Where Temple's bound loses for ¹Σ⁺, ³Σ⁺ and ³Π in CH⁵⁺ at R = 0.25 bohr

Two electrons move in the continuum around fixed nuclei: C and H are a distance R apart, where R = 0.25. In atomic units Ĥ = h₁ + h₂ + 1/r₁₂, with h = −∇²/2 − 6/r_C − 1/r_H. Energies omit the nuclear repulsion, 6/0.25 = 24. The point group is C∞v, of whose rotations about the z axis only multiples of 45° are used to sort the states. In each of the sectors ¹Σ⁺ (totally symmetric), ³Σ⁺ and ³Π (transforming like x), the levels are E₀ ≤ E₁ ≤ …, with each multiplet counted once. How is a trial function's residual spread over kinetic energy, and what does weighting it gain?

Bounds are rounded outwards (lower ones and ρ down, upper ones up), and gaps and percentages come from the printed numbers. Gaps, w and w·m are rounded up, and shares of ‖r‖² down.

Certified lower bounds on the levels of h include −21.625 (1σ), −6.373 (2σ), −6.000 (1π), −5.738 (3σ), −2.792 (4σ), −2.729 (2π) and −2.686 (3π). Their sums bound the levels of Ĥ, as the repulsion is positive. Bazley's projection, 1/r₁₂ ≥ (Q r₁₂ Q)⁻¹ with Q spanned by the pairs of 43 orbitals, restores part of it:

sector | some low configurations without repulsion | Bazley's E₀ ≥ | Bazley's E₁ ≥
¹Σ⁺ | (1σ)² −43.250, 1σ 2σ −27.998, 1σ 3σ −27.363 | −39.730 | −26.312
³Σ⁺ | 1σ 2σ −27.998, 1σ 3σ −27.363, 1σ 4σ −24.417 | −26.523 | −26.158
³Π | 1σ 1π −27.625, 1σ 2π −24.354, 1σ 3π −24.311 | −26.193 | −23.649

For a normalized ψ of K symmetrized correlated Gaussians, λ = ⟨Ĥ⟩ is an upper bound and r = (Ĥ − λ)ψ is the residual. If λ < ρ ≤ E₁, then (Ĥ − E₀)(Ĥ − ρ) ≥ 0, which gives Temple's E₀ ≥ λ − ‖r‖²/(ρ − λ). Even with half its kinetic energy, h is certified to stay above −41. So with T the electrons' kinetic energy and any s > 0, Ĥ + c ≥ (T + s)/2 for c = 82 + s/2. Dividing the product by Ĥ + c discounts the residual's short wavelengths, and gives the weighted bound E₀ ≥ λ − μ(ρ + c)/(ρ − λ) for a certified μ ≥ 2⟨r|(T + s)⁻¹|r⟩. Both norms are rounded up far enough to cover the rounding of λ.

Both norms come from m(t) = ⟨r|exp(−tT)|r⟩, in which kinetic energies above about 1/t are damped: ‖r‖² = m(0), and μ must be at least 2∫exp(−st)m(t)dt over t > 0. That integrand is convex, so trapezoids overestimate it, and any μ ≥ Σ w·m will do. The weight w is exp(−st) times the lengths of the intervals beside t, with 2/s for the unbounded one. Each sector's first table has m for several bases, and that sum for the largest, all rounded up. Its second compares some smaller bases' gaps with their error, estimated by the height δ of their λ above the best one.

¹Σ⁺ has ρ = −26.312, s = 20 and c = 92:

t | m, K = 8 | m, K = 32 | m, K = 128 | w | w·m
0 | 219 | 34.4 | 6.89 | 5.00×10⁻⁸ | 3.45×10⁻⁷
5×10⁻⁸ | not computed | not computed | 1.17 | 2.00×10⁻⁷ | 2.34×10⁻⁷
2×10⁻⁷ | not computed | not computed | 0.292 | 9.50×10⁻⁷ | 2.78×10⁻⁷
1×10⁻⁶ | not computed | not computed | 0.0801 | 4.80×10⁻⁶ | 3.85×10⁻⁷
5×10⁻⁶ | not computed | 2.44 | 0.0216 | 1.90×10⁻⁵ | 4.11×10⁻⁷
2×10⁻⁵ | 84.6 | 1.22 | 0.00733 | 9.50×10⁻⁵ | 6.97×10⁻⁷
0.0001 | 30.0 | 0.457 | 0.00217 | 0.000480 | 1.05×10⁻⁶
0.0005 | 10.3 | 0.109 | 0.000551 | 0.00189 | 1.05×10⁻⁶
0.002 | 2.91 | 0.0294 | 0.000145 | 0.00913 | 1.33×10⁻⁶
0.01 | 0.431 | 0.00405 | 1.73×10⁻⁵ | 0.0393 | 6.80×10⁻⁷
0.05 | 0.0657 | 0.000390 | 1.07×10⁻⁶ | 0.0516 | 5.53×10⁻⁸

The sum is at most 6.52×10⁻⁶. With μ = 6.52×10⁻⁶ and λ = −39.4999668 the gap is 6.52×10⁻⁶·65.688/13.1879668 ≤ 0.0000325, against Temple's 6.89/13.1879668 ≤ 0.523. So E₀ ∈ [−39.4999993, −39.4999668].

K | λ | δ | ‖r‖² | μ | Temple gap/δ | weighted gap/δ
2 | −38.733 | 0.767 | 667 | 1.68 | 70 | 12
4 | −39.303 | 0.197 | 412 | 0.454 | 161 | 12
8 | −39.461 | 0.0390 | 219 | 0.0933 | 427 | 12
16 | −39.4944 | 0.00557 | 103 | 0.0151 | 1403 | 14
32 | −39.49955 | 0.000417 | 34.4 | 0.00121 | 6255 | 14

³Σ⁺ has ρ = −26.158, s = 20 and c = 92:

t | m, K = 16 | m, K = 64 | m, K = 256 | w | w·m
0 | 155 | 22.6 | 5.01 | 2.00×10⁻⁷ | 1.01×10⁻⁶
2×10⁻⁷ | not computed | not computed | 0.485 | 1.00×10⁻⁶ | 4.85×10⁻⁷
1×10⁻⁶ | not computed | not computed | 0.151 | 4.80×10⁻⁶ | 7.25×10⁻⁷
5×10⁻⁶ | not computed | 3.00 | 0.0536 | 1.90×10⁻⁵ | 1.02×10⁻⁶
2×10⁻⁵ | 74.0 | 1.02 | 0.0198 | 9.50×10⁻⁵ | 1.89×10⁻⁶
0.0001 | 29.8 | 0.265 | 0.00614 | 0.000480 | 2.95×10⁻⁶
0.0005 | 7.66 | 0.0750 | 0.00176 | 0.00189 | 3.33×10⁻⁶
0.002 | 2.30 | 0.0221 | 0.000466 | 0.00913 | 4.26×10⁻⁶
0.01 | 0.403 | 0.00339 | 7.12×10⁻⁵ | 0.0393 | 2.80×10⁻⁶
0.05 | 0.0559 | 0.000405 | 8.35×10⁻⁶ | 0.0516 | 4.31×10⁻⁷

The sum is at most 1.90×10⁻⁵. With μ = 1.90×10⁻⁵ and λ = −26.50855 the gap is 1.90×10⁻⁵·65.842/0.35055 ≤ 0.00357, against Temple's 5.01/0.35055 ≤ 14.3. So E₀ ∈ [−26.51212, −26.50855].

K | λ | δ | ‖r‖² | μ | Temple gap/δ | weighted gap/δ
8 | −26.317 | 0.192 | 218 | 0.251 | 7141 | 541
16 | −26.470 | 0.0386 | 155 | 0.0788 | 12870 | 431

³Π has ρ = −23.649, s = 20 and c = 92 (its Gaussians also reach ³Φ, which Bazley's bound puts above −22.935):

t | m, K = 8 | m, K = 32 | m, K = 128 | w | w·m
0 | 152 | 25.0 | 5.59 | 1.00×10⁻⁶ | 5.59×10⁻⁶
1×10⁻⁶ | not computed | not computed | 0.199 | 5.00×10⁻⁶ | 9.95×10⁻⁷
5×10⁻⁶ | not computed | 2.63 | 0.0651 | 1.90×10⁻⁵ | 1.24×10⁻⁶
2×10⁻⁵ | not computed | 0.990 | 0.0272 | 9.50×10⁻⁵ | 2.59×10⁻⁶
0.0001 | 27.6 | 0.311 | 0.00984 | 0.000480 | 4.73×10⁻⁶
0.0005 | 6.87 | 0.0857 | 0.00314 | 0.00189 | 5.94×10⁻⁶
0.002 | 2.78 | 0.0277 | 0.00102 | 0.00913 | 9.32×10⁻⁶
0.01 | 0.768 | 0.00454 | 0.000186 | 0.0393 | 7.31×10⁻⁶
0.05 | 0.0707 | 0.000537 | 2.03×10⁻⁵ | 0.0516 | 1.05×10⁻⁶

The sum is at most 3.88×10⁻⁵. With μ = 3.89×10⁻⁵ and λ = −26.17837 the gap is 3.89×10⁻⁵·68.351/2.52937 ≤ 0.00106, against Temple's 5.59/2.52937 ≤ 2.22. So E₀ ∈ [−26.17943, −26.17837].

K | λ | δ | ‖r‖² | μ | Temple gap/δ | weighted gap/δ
2 | −25.348 | 0.830 | 383 | 1.34 | 272 | 65
4 | −25.963 | 0.215 | 280 | 0.405 | 563 | 56
8 | −26.133 | 0.0454 | 152 | 0.101 | 1348 | 61

At most 2.72 m(t) of ‖r‖² can lie at kinetic energies T < 1/t, so the rest lies higher. That share is shown for the largest basis, using a lower bound on its ‖r‖². The table also gives the factors by which the error and the two norms fall as K grows, and the enclosure's width relative to the ionization energy (the ion's ground energy, from a separate trial function, less this level's upper bound: −21.623 + 39.499 = 17.876 for ¹Σ⁺, −21.623 + 26.508 = 4.885 for ³Σ⁺, −21.623 + 26.178 = 4.555 for ³Π).

sector | share of ‖r‖² | K | δ falls by | μ by | ‖r‖² by | width | seconds for the largest basis
¹Σ⁺ | 1 − 2.72·0.292/6.87 ≥ 88% at T > 5000000 | 8 → 32 | 94 | 77 | 6.4 | 0.00018% | 6.1
³Σ⁺ | 1 − 2.72·0.485/4.99 ≥ 73% at T > 5000000 | 8 → 16 | 5.0 | 3.2 | 1.4 | 0.073% | 18
³Π | 1 − 2.72·0.199/5.56 ≥ 90% at T > 1000000 | 2 → 8 | 18 | 13 | 2.5 | 0.023% | 10